Cutting an acyclic C₁₄H₁₆ hydrocarbon into fragments: lower bounds in the Hubbard model

The molecule is C₁₄H₁₆, with the SMILES C=CC=CC(C=C)=C(C=C)C(=C)C=C. Its 14 carbons, numbered in that order, have one π orbital each, and the 13 bonds are 1–2–…–7, 8–9–10, 11–12, 13–14, 5–8, 8–11 and 11–13. The Hamiltonian is H = −t Σ hᵢⱼ + U Σ nᵢ↑nᵢ↓, where hᵢⱼ = Σσ (c†ᵢσ cⱼσ + h.c.) hops along a bond. Here t = 1 and U = 3, so energies are in units of t.

We bound E₀, the lowest energy of this finite lattice model with 14 π electrons, using interacting pieces of at most six atoms.

Bounds are rounded outwards (lower ones down, upper ones up), unless marked “about”. Gaps and percentages come from the printed numbers.

From above, the best determinant found, which breaks spin symmetry with |n↑ − n↓| up to 0.81, gives −7.646 and a matrix-product state of bond dimension 200 gives E₀ ≤ −9.133, with a hopping energy of −14.3. For a lower bound, put xᵢ = nᵢ − 1 and qᵢ = xᵢ²/2. Since Σxᵢ = 0, the on-site terms equal 3Σqᵢ. If H is cut into pieces, E₀ is at least the sum of their lowest eigenvalues, each taken over all electron numbers N and spins S (Anderson's bound).

Start with the stars (an atom and its neighbours). A piece that lies inside a larger one is dropped. Each term is shared equally among those of the nine pieces that contain it. Like pieces share a row.

piece | how many | N, S | energy ≥
−h₁₂ − (1/2)h₂₃ + 3q₁ + (3/2)q₂ + q₃ | 2 | 3, 1/2 | −1.3378
−(1/2)(h₂₃ + h₃₄) + (3/2)q₂ + q₃ + q₄ | 1 | 3, 1/2 | −0.8624
−(1/2)(h₃₄ + h₄₅) + q₃ + q₄ + (3/4)q₅ | 1 | 3, 1/2 | −0.9389
−(1/2)(h₄₅ + h₅₆ + h₅₈) + q₄ + (3/4)(q₅ + q₈) + (3/2)q₆ | 2 | 4, 1 | −1.2031
−(1/2)h₅₆ − h₆₇ + (3/4)q₅ + (3/2)q₆ + 3q₇ | 2 | 3, 1/2 | −1.3509
−(1/2)(h₈,₁₁ + h₁₁,₁₃) − h₁₁,₁₂ + (3/4)q₈ + q₁₁ + 3q₁₂ + (3/2)q₁₃ | 1 | 4, 1 | −1.5938

So E₀ ≥ −2×1.3378 − 0.8624 − 0.9389 − 2×1.2031 − 2×1.3509 − 1.5938 = −11.1787. The pieces' ground states disagree: ⟨h₂₃⟩ is 0.75 in {1, 2, 3} but 1.14 in {2, 3, 4} (the trial state has 0.83), and ⟨q₅⟩ is 0.056 in {5, 6, 7} but 0.195 in {4, 5, 6, 8} (the trial state has 0.153). Moving a little of a term to the piece where it contributes the higher energy raises the sum.

The next table tunes the shares, then adds a free-electron piece that spans the whole graph (its minimum is −Σ|one-electron levels|), and then lets overlapping pieces trade terms Sᵢ·Sⱼ, xᵢxⱼ and longer hops that cancel in the sum.

pieces | how many | atoms in each | equal | tuned | free piece | trades | gap/hopping energy | seconds
bonds | 13 | 2 | −17.692 | −17.541 | −13.453 | −13.453 | 30% | 2.3
stars | 9 | 3–4 | −11.179 | −10.014 | −10.014 | −9.979 | 5.9% | 3.1
connected triples | 15 | 3 | −12.279 | −10.956 | −10.760 | −10.694 | 11% | 5.1
connected sets of four | 21 | 4 | −12.472 | −9.927 | −9.927 | −9.786 | 4.6% | 18
bonds with all their neighbours | 8 | 4–6 | −11.362 | −9.742 | −9.742 | −9.601 | 3.3% | 24

For the bonds with all their neighbours, the three steps remove 73%, 0% and 6% of the equal shares' gap. Without the free piece, the tuned bonds do worse than simply dropping U, which gives about −16.88.

Here is a whole certificate on the bonds with all their neighbours, with the shares from the column “tuned” rounded. One piece is left with no terms. A piece's slack is its mean in the trial state less its bound.

piece | copies | N, S | energy ≥ | slack
−(h₁₂ + h₂₃) − 0.35h₃₄ + 3(q₁ + q₂) + 2.4q₃ − 0.45q₄ | 1 | 4, 0 | −1.861 | 0.076
−0.05h₃₄ + 0.05q₃ + 0.1q₄ | 1 | 2, 0 | −0.070 | 0.024
−0.6h₃₄ − 0.8h₄₅ − 0.2h₅₆ − 0.3h₅₈ + 0.55q₃ + 3.35q₄ + 1.65q₅ − 0.05q₆ + 0.2q₈ | 1 | 4, 0 or 6, 0 | −1.394 | 0.226
−0.2(h₄₅ + h₅₈) − 0.8h₅₆ − h₆₇ + 1.25q₅ + 3.05q₆ + 3q₇ + 0.05q₈ | 1 | 5, 1/2 | −1.666 | 0.091
−0.35h₅₈ − 0.9h₈₉ − 0.25h₈,₁₁ − h₉,₁₀ + 0.1q₅ + 2q₈ + 3(q₉ + q₁₀) − 0.05q₁₁ | 1 | 4, 0 or 6, 0 | −1.881 | 0.136
−0.15(h₅₈ + h₁₁,₁₃) − 0.1h₈₉ − 0.35(h₈,₁₁ + h₁₁,₁₂) + 0.9q₈ + 0.95q₁₁ + q₁₂ | 1 | tie, 5 to 7 electrons | −0.781 | 0.067
−0.4h₈,₁₁ − 0.65h₁₁,₁₂ − 0.85h₁₁,₁₃ − h₁₃,₁₄ − 0.15q₈ + 2.1q₁₁ + 2q₁₂ + 3(q₁₃ + q₁₄) | 1 | 4, 0 or 6, 0 | −2.136 | 0.035

So E₀ ≥ −1.861 − 0.070 − 1.394 − 1.666 − 1.881 − 0.781 − 2.136 = −9.789. The slacks add up to 0.655, which is this certificate's gap up to rounding, and 35% of that lies in the piece on {3, 4, 5, 6, 8}. The best entry in the table of all the cuts gives −9.601 ≤ E₀ ≤ −9.133.